Two strictly correlated electrons in a power-law cloud with a dome-shaped core

In continuous three-dimensional space, two electrons have a density ρ that is the sum of a part ∝ (1 − r²/4) for r < 2, holding 1, and a part ∝ (1 + r²/100)⁻⁵, holding 1. Pairs at distance d repel with w = 1/d. V is the least mean repulsion of any plan, a joint distribution of the two positions with density ρ.

Bounds on the repulsion are rounded outwards (lower ones down, upper ones up). Gaps come from the printed numbers.

The distance is at most r₁ + r₂, with equality on opposite sides of the centre. Its mean is therefore at most ∫rρ ≈ 1·1.25 + 1·6.791 = 8.041, and as w is falling and convex, V ≥ w(∫rρ) ≥ 0.124. Placing the second electron at −r₁ gives V ≤ ∫ρ/(4r) ≤ 0.286. Convexity also makes it best to match small radii with large ones, since swapping partners brings two distances closer together whenever one pair has both larger radii. With N(r) the mean number within r, the optimal plan has N(r₁) = t and N(r₂) = 2 − t, for t uniform in (0, 1). The two radii meet at r = 1.86.

To bound its energy, cut t into K equal slices. Since w is convex, a pair's mean repulsion in a slice is at least w at its mean distance (Jensen), and at most the chord of w there, drawn across all distances that the positions' ranges allow (w at the least, if they are unbounded). For K = 5, with the chords from unrounded radii:
t | inner radius | outer radius | mean distance | repulsion ≥ | ≤
0 to 0.2 | 0 to 0.893 | 9.30 to ∞ | 0.6602 + 12.52 | 0.0758 | 0.1076
0.2 to 0.4 | 0.893 to 1.16 | 6.96 to 9.30 | 1.04 + 8.02 | 0.1103 | 0.1127
0.4 to 0.6 | 1.16 to 1.38 | 5.34 to 6.96 | 1.273 + 6.122 | 0.1352 | 0.1374
0.6 to 0.8 | 1.38 to 1.59 | 3.80 to 5.34 | 1.484 + 4.578 | 0.1649 | 0.1685
0.8 to 1 | 1.59 to 1.86 | 1.86 to 3.80 | 1.713 + 2.798 | 0.2216 | 0.2355

Averaging over the slices, with the last upper bound standing for V in gap/V:
K | V ≥ | V ≤ | gap/V | time
1 | 0.124 | 0.538 | 289% | <0.01 s
2 | 0.136 | 0.192 | 39% | <0.01 s
5 | 0.14156 | 0.15234 | 7.5% | <0.01 s
20 | 0.14311 | 0.14426 | 0.80% | 0.03 s
100 | 0.143259 | 0.143375 | 0.081% | 0.1 s
500 | 0.1432734 | 0.1432878 | 0.010% | 0.6 s

The dual certificate is the Kantorovich potential u, with u′(r) = w′(r + f), where f is the partner's radius, and u(∞) = 0. Then u(r₁) + u(r₂) − w(d) is greatest on the plan, where it equals 0.331, so V = ∫ρu − 0.331. Uncertified values:
r | N(r) | f | w(r + f) | u(r) | u(f)
0.32 | 0.010 | 18.9 | 0.052 | 0.331 | 0.052
0.55 | 0.051 | 13.6 | 0.071 | 0.330 | 0.072
0.81 | 0.153 | 10.2 | 0.091 | 0.328 | 0.094
1 | 0.271 | 8.31 | 0.107 | 0.326 | 0.112
1.2 | 0.432 | 6.67 | 0.127 | 0.324 | 0.135
1.4 | 0.619 | 5.19 | 0.152 | 0.320 | 0.163
1.5 | 0.716 | 4.46 | 0.168 | 0.317 | 0.182
1.7 | 0.894 | 2.916 | 0.217 | 0.310 | 0.238
2.2 | 1.050 | 1.776 | 0.252 | 0.277 | 0.306
4.6 | 1.302 | 1.48 | 0.164 | 0.178 | 0.318
7 | 1.604 | 1.16 | 0.123 | 0.130 | 0.324
10 | 1.840 | 0.825 | 0.092 | 0.096 | 0.328